Local energies for two electrons on a graph of six sites and twelve bonds

The bonds ⟨ij⟩ are 1–2, 1–3, 2–3, 2–4, 2–5, 2–6, 3–4, 3–5, 3–6, 4–5, 4–6, 5–6. An up and a down electron hop with amplitude −t, and have energy U on the same site and V on bonded sites. Enclose the lowest eigenvalue E₀ for
  (a) t = 1; U = −8; V = 0
  (b) t = 1; U = −8; V = 1
  (c) t = 1; U = 2; V = −2

Bounds are rounded outwards (lower ones down, upper ones up). Percentages come from the rounded numbers as printed.

(a) Let ψ depend on the particles' sites, in the order named. No off-diagonal element is positive, so by Perron–Frobenius some ground state is nonnegative and has every symmetry. Up to the site permutations (4 5 6), (2 3) and (4 5), and exchanging the electrons, the amplitudes (with their weights) are ψ₁ on [1,1] (1), ψ₂ on [1,2] (4), ψ₃ on [1,4] (6), ψ₄ on [2,2] (2), ψ₅ on [2,3] (2), ψ₆ on [2,4] (12), ψ₇ on [4,4] (3), ψ₈ on [4,5] (6). The weight w counts the configurations that share an amplitude. H is symmetric for the squared norm Σ wψ², and ⟨H⟩ = Σ wψ(Hψ)/Σ wψ². On the amplitudes, H acts as
  (Hψ)₁ = −8ψ₁ − 4ψ₂
  (Hψ)₂ = −ψ₁ − ψ₂ − 3ψ₃ − ψ₄ − ψ₅
  (Hψ)₃ = −2ψ₂ − 2ψ₃ − 2ψ₆
  (Hψ)₄ = −2ψ₂ − 8ψ₄ − 2ψ₅ − 6ψ₆
  (Hψ)₅ = −2ψ₂ − 2ψ₄ − 6ψ₆
  (Hψ)₆ = −ψ₃ − ψ₄ − ψ₅ − 3ψ₆ − ψ₇ − 2ψ₈
  (Hψ)₇ = −4ψ₆ − 8ψ₇ − 4ψ₈
  (Hψ)₈ = −4ψ₆ − 2ψ₇ − 2ψ₈
The row sums are −12, −7, −6, −18, −10, −9, −16, −8, so E₀ ≥ −18 (Gershgorin).

For any positive ψ, the lowest level is a weighted average of the entry-by-entry ratios Hψ/ψ, as the overlap of ψ with that nonnegative ground state shows. So the least ratio is a lower bound (Barta), while ⟨H⟩ is an upper bound. ψ = (1, 1, 1, 5, 2, 2, 4, 2) gives Hψ = (−12, −12, −8, −58, −24, −22, −48, −20), with ratios −12, −12, −8, −11.6, −12, −11, −12, −10. The least gives E₀ ≥ −12, and ⟨H⟩ = (−12 − 48 − 48 − 580 − 96 − 528 − 576 − 240)/(1 + 4 + 6 + 50 + 8 + 48 + 48 + 24) = −304/27 ≤ −11.2592.

ψ = (5, 4, 3, 19, 8, 7, 16, 7) gives Hψ = (−56, −45, −28, −218, −88, −81, −184, −74), with ratios of about −11.2, −11.25, −9.33, −11.47, −11, −11.57, −11.5, −10.57. The least gives E₀ ≥ −81/7 ≥ −11.5715, and ⟨H⟩ = (−280 − 720 − 504 − 8284 − 1408 − 6804 − 8832 − 3108)/(25 + 64 + 54 + 722 + 128 + 588 + 768 + 294) = −9980/881 ≤ −11.3280.

Hence −11.5715 ≤ E₀ ≤ −11.3280, a gap of 7.3% of the trial energy's depth below the best unsymmetrized configuration (at −8). Numerically (uncertified) E₀ ≈ −11.3464, so the lower bound has 92% of the slack.

(b) Now
  (Hψ)₁ = −8ψ₁ − 4ψ₂
  (Hψ)₂ = −ψ₁ − 3ψ₃ − ψ₄ − ψ₅
  (Hψ)₃ = −2ψ₂ − 2ψ₃ − 2ψ₆
  (Hψ)₄ = −2ψ₂ − 8ψ₄ − 2ψ₅ − 6ψ₆
  (Hψ)₅ = −2ψ₂ − 2ψ₄ + ψ₅ − 6ψ₆
  (Hψ)₆ = −ψ₃ − ψ₄ − ψ₅ − 2ψ₆ − ψ₇ − 2ψ₈
  (Hψ)₇ = −4ψ₆ − 8ψ₇ − 4ψ₈
  (Hψ)₈ = −4ψ₆ − 2ψ₇ − ψ₈
The row sums are −12, −6, −6, −18, −9, −8, −16, −7, so E₀ ≥ −18.

ψ = (3, 2, 1, 6, 3, 2, 5, 2) gives Hψ = (−32, −15, −10, −70, −25, −23, −56, −20), with ratios of about −10.67, −7.5, −10, −11.67, −8.33, −11.5, −11.2, −10. The least gives E₀ ≥ −35/3 ≥ −11.6667, and ⟨H⟩ = (−96 − 120 − 60 − 840 − 150 − 552 − 840 − 240)/(9 + 16 + 6 + 72 + 18 + 48 + 75 + 24) = −1449/134 ≤ −10.8134.

ψ = (4, 3, 2, 15, 6, 5, 13, 5) gives Hψ = (−44, −31, −20, −168, −60, −56, −144, −51), with ratios of about −11, −10.33, −10, −11.2, −10, −11.2, −11.08, −10.2. The least gives E₀ ≥ −56/5 = −11.2, and ⟨H⟩ = (−176 − 372 − 240 − 5040 − 720 − 3360 − 5616 − 1530)/(16 + 36 + 24 + 450 + 72 + 300 + 507 + 150) ≤ −10.9672.

Hence −11.2 ≤ E₀ ≤ −10.9672, a gap of 7.8% of the trial energy's depth below the best unsymmetrized configuration (at −8). Numerically E₀ ≈ −10.9825, so the lower bound has 93% of the slack.

(c) Now
  (Hψ)₁ = 2ψ₁ − 4ψ₂
  (Hψ)₂ = −ψ₁ − 3ψ₂ − 3ψ₃ − ψ₄ − ψ₅
  (Hψ)₃ = −2ψ₂ − 2ψ₃ − 2ψ₆
  (Hψ)₄ = −2ψ₂ + 2ψ₄ − 2ψ₅ − 6ψ₆
  (Hψ)₅ = −2ψ₂ − 2ψ₄ − 2ψ₅ − 6ψ₆
  (Hψ)₆ = −ψ₃ − ψ₄ − ψ₅ − 5ψ₆ − ψ₇ − 2ψ₈
  (Hψ)₇ = −4ψ₆ + 2ψ₇ − 4ψ₈
  (Hψ)₈ = −4ψ₆ − 2ψ₇ − 4ψ₈
The row sums are −2, −9, −6, −8, −12, −11, −6, −10, so E₀ ≥ −12.

ψ = (1, 3, 2, 4, 6, 5, 4, 5) gives Hψ = (−10, −26, −20, −40, −56, −51, −32, −48), with ratios of about −10, −8.67, −10, −10, −9.33, −10.2, −8, −9.6. The least gives E₀ ≥ −51/5 = −10.2, and ⟨H⟩ = (−10 − 312 − 240 − 320 − 672 − 3060 − 384 − 1440)/(1 + 36 + 24 + 32 + 72 + 300 + 48 + 150) = −2146/221 ≤ −9.7104.

ψ = (4, 9, 7, 14, 20, 18, 12, 17) gives Hψ = (−28, −86, −68, −138, −194, −177, −116, −164), with ratios of about −7, −9.56, −9.71, −9.86, −9.7, −9.83, −9.67, −9.65. The least gives E₀ ≥ −69/7 ≥ −9.8572, and ⟨H⟩ = (−112 − 3096 − 2856 − 3864 − 7760 − 38232 − 4176 − 16728)/(16 + 324 + 294 + 392 + 800 + 3888 + 432 + 1734) = −9603/985 ≤ −9.7492.

Hence −9.8572 ≤ E₀ ≤ −9.7492, a gap of 1.4% of the trial energy's depth below the best unsymmetrized configuration (at −2). Numerically E₀ ≈ −9.7520, so the lower bound has 97% of the slack.